Replacing the long-range repulsion in an acyclic C₁₁H₁₃ radical by a short-range lower bound

The molecule is C₁₁H₁₃, with the SMILES [CH2]C(=C)C(C=C)=CC(=C)C=C. Its 11 carbons, numbered in that order, have one π orbital each, and the 10 bonds are 1–2–3, 4–5–6, 7–8–9, 10–11, 2–4, 4–7 and 8–10. The Hamiltonian is H = −t Σ hᵢⱼ + U Σ nᵢ↑nᵢ↓ + Σ Vᵢⱼ(nᵢ − 1)(nⱼ − 1), where hᵢⱼ = Σσ (c†ᵢσ cⱼσ + h.c.) hops along a bond. Here t = 2.4 eV and U = 11.13 eV. The geometry is idealized as flat, with bonds of 1.4 Å and 120° angles; 1–2–4–5, 7–4–5–6, 2–4–7–8, 4–7–8–10 and 7–8–10–11 are trans. The last sum has each pair of atoms once. At r Å apart, Vᵢⱼ is the Mataga–Nishimoto form U/(1 + Ur/14.4) rounded to 0.01 eV, which at the shortest distances gives 5.35 eV at 1.40 Å, 3.87 eV at 2.425 Å and 3.52 eV at 2.80 Å.

E₀ is the lowest energy of this finite Pariser–Parr–Pople model with 11 π electrons. How much of the repulsion can a short-range model keep, while staying below it as an operator?

Bounds are rounded outwards (lower ones down, upper ones up), and the uniform repulsion W is rounded down. Errors come from the printed numbers.

Up to one-body terms the repulsion is ½Σᵢⱼ Vᵢⱼnᵢnⱼ, with Vᵢᵢ = U. Some of its rows are:
atom 1: 11.13, 5.35, 3.87, 3.87, 2.88, 2.62, 3.52, 2.62, 2.27, 2.27, 1.87
atom 2: 5.35, 11.13, 5.35, 5.35, 3.87, 3.52, 3.87, 2.88, 2.62, 2.34, 1.95
atom 3: 3.87, 5.35, 11.13, 3.87, 3.52, 3.87, 2.88, 2.34, 2.27, 1.95, 1.68
atom 4: 3.87, 5.35, 3.87, 11.13, 5.35, 3.87, 5.35, 3.87, 3.52, 2.88, 2.34
atom 5: 2.88, 3.87, 3.52, 5.35, 11.13, 5.35, 3.87, 3.52, 3.87, 2.62, 2.27
atom 6: 2.62, 3.52, 3.87, 3.87, 5.35, 11.13, 2.88, 2.62, 2.88, 2.09, 1.87

Put xᵢ = nᵢ − 1, so that Σxᵢ = 0; all eigenvalues below are on such neutral vectors. If V − W is positive semidefinite on them, dropping ½x·(V − W)x can only lower the energy. This is Onsager's argument, and it leaves the repulsion W and a one-body potential. The simpler model's ground state, tried in the full H, also gives an upper bound. A uniform on-site W can be as large as V's least eigenvalue, 4.576 eV, whose charge pattern is (0.18, −0.46, 0.13, 0.58, −0.29, 0.09, −0.39, 0.34, −0.11, −0.15, 0.06). With W = 4.57 eV, the dropped term's mean in H's numerical ground state is spread over V's eigenvectors as follows.

eigenvalue v | ⟨x²⟩ along it | ½(v − 4.57)⟨x²⟩
4.576 | 0.5318 | 0.002
4.818 | 0.4936 | 0.061
5.222 | 0.4616 | 0.150
5.651 | 0.4338 | 0.234
6.456 | 0.3795 | 0.358
6.898 | 0.2147 | 0.250
7.431 | 0.1538 | 0.220
9.372 | 0.1448 | 0.348
10.519 | 0.0642 | 0.191
15.889 | 0.0367 | 0.208

A small semidefinite program then chooses, for each of three ranges, a W that is positive semidefinite on neutral vectors and makes that mean nearly least, and V − W ⪰ 0 is checked exactly after rounding. The table has each entry where some W isn't 0.

atom or pair | V | W on-site | W up to one bond | W up to two bonds
1 | 11.13 | 6.49 | 6.71 | 7.47
2 | 11.13 | 3.93 | 6.41 | 6.96
3 | 11.13 | 6.40 | 6.35 | 7.12
4 | 11.13 | 4.34 | 6.18 | 7.76
5 | 11.13 | 4.77 | 5.57 | 6.76
6 | 11.13 | 5.61 | 6.57 | 7.01
7 | 11.13 | 5.04 | 5.96 | 6.73
8 | 11.13 | 3.81 | 5.85 | 6.88
9 | 11.13 | 5.82 | 6.50 | 5.82
10 | 11.13 | 4.64 | 6.72 | 7.18
11 | 11.13 | 6.08 | 7.43 | 8.27
1–2 | 5.35 | 0 | 0.97 | 1.64
2–3 | 5.35 | 0 | 1.17 | 1.54
2–4 | 5.35 | 0 | 0.87 | 1.97
4–5 | 5.35 | 0 | 0.77 | 1.91
4–7 | 5.35 | 0 | 0.82 | 1.54
5–6 | 5.35 | 0 | 0.68 | 1.44
7–8 | 5.35 | 0 | 0.72 | 1.30
8–9 | 5.35 | 0 | 0.69 | 0.74
8–10 | 5.35 | 0 | 0.87 | 1.59
10–11 | 5.35 | 0 | 1.56 | 2.01
1–3 | 3.87 | 0 | 0 | 0.83
1–4 | 3.87 | 0 | 0 | 0.80
2–5 | 3.87 | 0 | 0 | 0.27
2–7 | 3.87 | 0 | 0 | 0.23
3–4 | 3.87 | 0 | 0 | 1.03
4–6 | 3.87 | 0 | 0 | 1.04
4–8 | 3.87 | 0 | 0 | 0.39
5–7 | 3.87 | 0 | 0 | 0.16
7–9 | 3.87 | 0 | 0 | −0.22
7–10 | 3.87 | 0 | 0 | 0.42
8–11 | 3.87 | 0 | 0 | 0.75
9–10 | 3.87 | 0 | 0 | −0.24

Each interacting model's energy is certified by Barta's inequality in Lieb's cone of spin-reflection-positive states, in about 0.8 s. The best determinant found gives −15.947 eV, which is 2.160 eV above the last row's upper bound. Errors are measured from that bound, as shares of this correlation energy.

W | largest eigenvalue of V − W | dropped term's mean in H's state | Σ⟨nᵢ↑nᵢ↓⟩ in the simpler model | E₀ ≥ | E₀ ≤ | lower bound's error
none (Hartree) | 15.89 | 8.682 | 2.62 | −30.284 | −14.215 | 564%
uniform on-site | 11.32 | 2.022 | 1.72 | −20.397 | −17.790 | 106%
on-site | 10.79 | 1.411 | 1.62 | −19.678 | −17.919 | 73%
up to one bond | 7.71 | 0.689 | 1.54 | −18.842 | −18.055 | 34%
up to two bonds | 5.96 | 0.409 | 1.51 | −18.538 | −18.083 | 20%
all of V | 0.00 | 0.000 | 1.46 | −18.108 | −18.107 | –

Cutting V off in the fluctuations x, while keeping the one-body potential, isn't safe. Taking U alone or U and the bonds' Vᵢⱼ as W leaves least eigenvalues of −6.55 and −8.40 eV in V − W, and gives energies of about −12.373 and −18.127 eV, the first of which is above E₀.